Building Bazley's bound for ¹A′, ³A′ and ³A″ in HeH₃³⁺ (pair of crossed bonds 3R/2 apart, R = 1.5 bohr)

Two electrons move in the continuum around fixed nuclei: the bonds He–H(1) and H(2)–H(3) have length R and are perpendicular to each other and to the line between their midpoints, which are 3R/2 apart, where R = 1.5. In atomic units Ĥ = h₁ + h₂ + 1/r₁₂, with h = −∇²/2 − 2/r_He − 1/r_H(1) − 1/r_H(2) − 1/r_H(3). Energies omit the nuclear repulsion, 1/1.5 + 2/1.5 + 2·1/2.4875 + 2·2/2.4875 ≈ 4.412. The point group is Cs, with He at (−0.96, 0.50, 0), H(1) at (−0.80, −0.99, 0), H(2) at (1.36, 0, 0.75) and H(3) at (1.36, 0, −0.75). In each of the sectors ¹A′ (totally symmetric), ³A′ and ³A″ (transforming like z), the levels are E₀ ≤ E₁ ≤ …, with each multiplet counted once. Which configurations carry the lower bound on E₀?

Bounds are rounded outwards (lower ones down, upper ones up). Gaps and percentages come from the printed numbers.

The states of h below −0.58 are counted by the eigenvalues above 1 of its Birman–Schwinger kernel. Expanding that in 2024 Sturmians, with a bound on the rest, shows that eigenvalue number 30 is at most 0.968, so there are only 29: 19×a′ + 10×a″. Gaussian orbitals |i⟩ approximate those, and 4×a′ + 2×a″ more, marked °, allow for correlation. Bounds on their residuals prove h ≥ Σ eᵢ|i⟩⟨i| − 0.58(1 − P), where P projects on all 35. These are the main ones used below, with their radius about the centre of charge, their mean inverse distance from each kind of centre (which shows where they sit) and their e:

orbital | √⟨r²⟩ | ⟨1/r_He⟩ | ⟨1/r_H(1)⟩ | ⟨1/r_H(2)⟩ | e
1a′ | 1.28 | 1.91 | 0.75 | 0.43 | −3.528
2a′ | 1.64 | 0.62 | 0.51 | 0.94 | −2.502
3a′ | 1.74 | 0.71 | 1.16 | 0.47 | −2.138
1a″ | 1.93 | 0.53 | 0.49 | 0.65 | −1.870
4a′ | 2.3 | 0.62 | 0.50 | 0.52 | −1.529
5a′ | 2.6 | 0.59 | 0.42 | 0.41 | −1.450
2a″ | 2.3 | 0.53 | 0.46 | 0.59 | −1.430
7a′ | 2.9 | 0.42 | 0.44 | 0.40 | −1.182
4a″ | 3.9 | 0.32 | 0.31 | 0.32 | −0.971
10a′ | 4.1 | 0.35 | 0.31 | 0.34 | −0.856
13a′ | 4.5 | 0.32 | 0.27 | 0.28 | −0.791
10a″ | 6.4 | 0.21 | 0.20 | 0.20 | −0.597
20a′° | 3.2 | 0.79 | 0.56 | 0.51 | −0.459
23a′° | 3.1 | 1.42 | 0.61 | 0.38 | −0.286
12a″° | 3.3 | 0.78 | 0.48 | 0.53 | −0.198

Without repulsion a configuration has its bare energy, the sum of its e. A state with an electron outside P is only known to lie above −3.528 − 0.58 = −4.108, a ceiling on every bound from these orbitals. Bazley's projection restores part of the repulsion: by Cauchy–Schwarz, 1/r₁₂ is at least the operator that is (Q r₁₂ Q)⁻¹ on a set Q of configurations and 0 elsewhere, so that replacement lowers every level. A bound is set either by an eigenvalue of the matrix inside Q or by something left outside. Q starts from the lowest configuration. Each later step adds the lowest one outside if that holds the bound down, and otherwise the one that gains most at that step. The first few give a certificate: with their bare energies D on a diagonal and a rounded matrix M ≥ Q r₁₂ Q, completing squares in D + M⁻¹ − x leaves as many negative ones as there are eigenvalues below x. That is done with the exact M⁻¹ and shown rounded, without terms under 0.0005, and rounding M and x can leave it a little below the table's row for the same configurations. The conclusions use each table's last row, and not these short certificates.

¹A′ has 23·24/2 (a′⊗a′) + 12·13/2 (a″⊗a″) = 354 configurations. From above, 256 correlated Gaussians give −6.0281, which leaves 1.0279 to recover from bare (1a′)².

added to Q | its bare energy | bound set by | E₀ ≥ | recovered
(1a′)² | −3.528 − 3.528 = −7.056 | Q's matrix | −6.184 | 84.8%
1a′ 5a′ | −3.528 − 1.450 = −4.978 | Q's matrix | −6.170 | 86.2%
1a′ 2a′ | −3.528 − 2.502 = −6.030 | Q's matrix | −6.163 | 86.9%
1a′ 23a′° | −3.528 − 0.286 = −3.814 | Q's matrix | −6.156 | 87.6%
(3a′)² | −2.138 − 2.138 = −4.276 | Q's matrix | −6.151 | 88.0%
(2a′)² | −2.502 − 2.502 = −5.004 | Q's matrix | −6.148 | 88.3%
1a′ 13a′ | −3.528 − 0.791 = −4.319 | Q's matrix | −6.145 | 88.6%
all 354 |  | Q's matrix | −6.089 | 94.1%

For the first three, with x = −6.164:

rows of M | rows of M⁻¹, to four decimals | diagonal of D + M⁻¹ − x
1.148  −0.249  −0.291 | 0.9249  0.0974  0.1291 | 0.0329
−0.249  2.491  −0.095 | 0.0974  0.4124  0.0313 | 1.5984
−0.291  −0.095  2.157 | 0.1291  0.0313  0.4824 | 0.6164

The quadratic form is about 1.598(v₂ + 0.061v₁ + 0.020v₃)² + 0.616(v₃ + 0.207v₁)² + 0.0007v₁². Outside Q nothing is below 1a′ 3a′ at −5.666, so E₀ ≥ −6.164, against the table's −6.163.

³A′ has 23·22/2 (a′⊗a′) + 12·11/2 (a″⊗a″) = 319 configurations. From above, 256 correlated Gaussians give −5.5681, which leaves 0.4619 to recover from bare 1a′ 2a′.

added to Q | its bare energy | bound set by | E₀ ≥ | recovered
1a′ 2a′ | −3.528 − 2.502 = −6.030 | 1a′ 3a′ | −5.666 | 78.8%
1a′ 3a′ | −3.528 − 2.138 = −5.666 | Q's matrix | −5.607 | 91.6%
2a′ 4a′ | −2.502 − 1.529 = −4.031 | Q's matrix | −5.601 | 92.9%
1a′ 4a′ | −3.528 − 1.529 = −5.057 | Q's matrix | −5.595 | 94.2%
1a′ 7a′ | −3.528 − 1.182 = −4.710 | Q's matrix | −5.593 | 94.6%
2a′ 20a′° | −2.502 − 0.459 = −2.961 | Q's matrix | −5.592 | 94.8%
2a′ 10a′ | −2.502 − 0.856 = −3.358 | Q's matrix | −5.590 | 95.3%
all 319 |  | Q's matrix | −5.579 | 97.6%

For the first three, with x = −5.603:

rows of M | rows of M⁻¹, to four decimals | diagonal of D + M⁻¹ − x
2.37  −0.17  −0.35 | 0.4321  0.0333  0.0523 | 0.0051
−0.17  2.03  0.11 | 0.0333  0.4962  −0.0152 | 0.4332
−0.35  0.11  2.82 | 0.0523  −0.0152  0.3617 | 1.9337

The quadratic form is about 1.934(v₃ + 0.027v₁ − 0.008v₂)² + 0.433(v₂ + 0.078v₁)² + 0.0010v₁². Outside Q nothing is below 1a′ 4a′ at −5.057, so E₀ ≥ −5.603, against the table's −5.601.

³A″ has 23·12 (a′⊗a″) = 276 configurations. From above, 256 correlated Gaussians give −4.9324, which leaves 0.4656 to recover from bare 1a′ 1a″.

added to Q | its bare energy | bound set by | E₀ ≥ | recovered
1a′ 1a″ | −3.528 − 1.870 = −5.398 | Q's matrix | −4.970 | 91.9%
1a′ 4a″ | −3.528 − 0.971 = −4.499 | Q's matrix | −4.964 | 93.2%
2a′ 2a″ | −2.502 − 1.430 = −3.932 | Q's matrix | −4.962 | 93.6%
1a″ 5a′ | −1.870 − 1.450 = −3.320 | Q's matrix | −4.960 | 94.1%
1a′ 10a″ | −3.528 − 0.597 = −4.125 | 1a′ 2a″ | −4.958 | 94.5%
1a′ 2a″ | −3.528 − 1.430 = −4.958 | Q's matrix | −4.958 | 94.5%
1a′ 12a″° | −3.528 − 0.198 = −3.726 | Q's matrix | −4.956 | 94.9%
all 276 |  | Q's matrix | −4.944 | 97.5%

For the first three, with x = −4.963:

rows of M | rows of M⁻¹, to four decimals | diagonal of D + M⁻¹ − x
2.34  −0.44  −0.21 | 0.4397  0.0497  0.0333 | 0.0047
−0.44  3.87  0.03 | 0.0497  0.2640  0.0009 | 0.7280
−0.21  0.03  2.73 | 0.0333  0.0009  0.3688 | 1.3998

The quadratic form is about 1.400(v₃ + 0.024v₁ + 0.001v₂)² + 0.728(v₂ + 0.068v₁)² + 0.0005v₁². Outside Q nothing is below 1a′ 2a″ at −4.958, so E₀ ≥ −4.963, against the table's −4.962.

Taking out of the full Q every configuration with an orbital of one symmetry lowers the bounds by:

orbitals | ¹A′ | ³A′ | ³A″
a′ | 0.967 (to bare (1a′)²) | 0.451 (to bare 1a′ 2a′) | 0.454 (to bare 1a′ 1a″)
a″ | 0.010 | 0.002 | 0.454 (to bare 1a′ 1a″)

The full bounds took 39 s. In the vector that attains each (uncertified), the slack comes from the projected repulsion and from replacing h by e. Those two parts reach from the unrounded bound up to that vector's own true energy, and so need not add up to the gap to the Gaussians' upper bound. That gap is also given relative to the ionization energy (the ion's ground energy, from a separate trial function, less this level's upper bound: −3.525 + 6.028 = 2.503 for ¹A′, −3.525 + 5.568 = 2.043 for ³A′, −3.525 + 4.932 = 1.407 for ³A″).

sector | leading weights | true − projected repulsion | ⟨h₁ + h₂⟩ − bare | gap
¹A′ | (1a′)² 0.920, 1a′ 2a′ 0.061, 1a′ 5a′ 0.0064 | 0.9307 − 0.8620 = 0.0687 | 0.0071 | 0.0609 (2.4%)
³A′ | 1a′ 2a′ 0.982, 1a′ 3a′ 0.0073, 1a′ 4a′ 0.0060 | 0.4417 − 0.4358 = 0.0059 | 0.0061 | 0.0109 (0.53%)
³A″ | 1a′ 1a″ 0.957, 1a′ 2a″ 0.031, 1a′ 4a″ 0.0071 | 0.4361 − 0.4278 = 0.0083 | 0.0054 | 0.0116 (0.82%)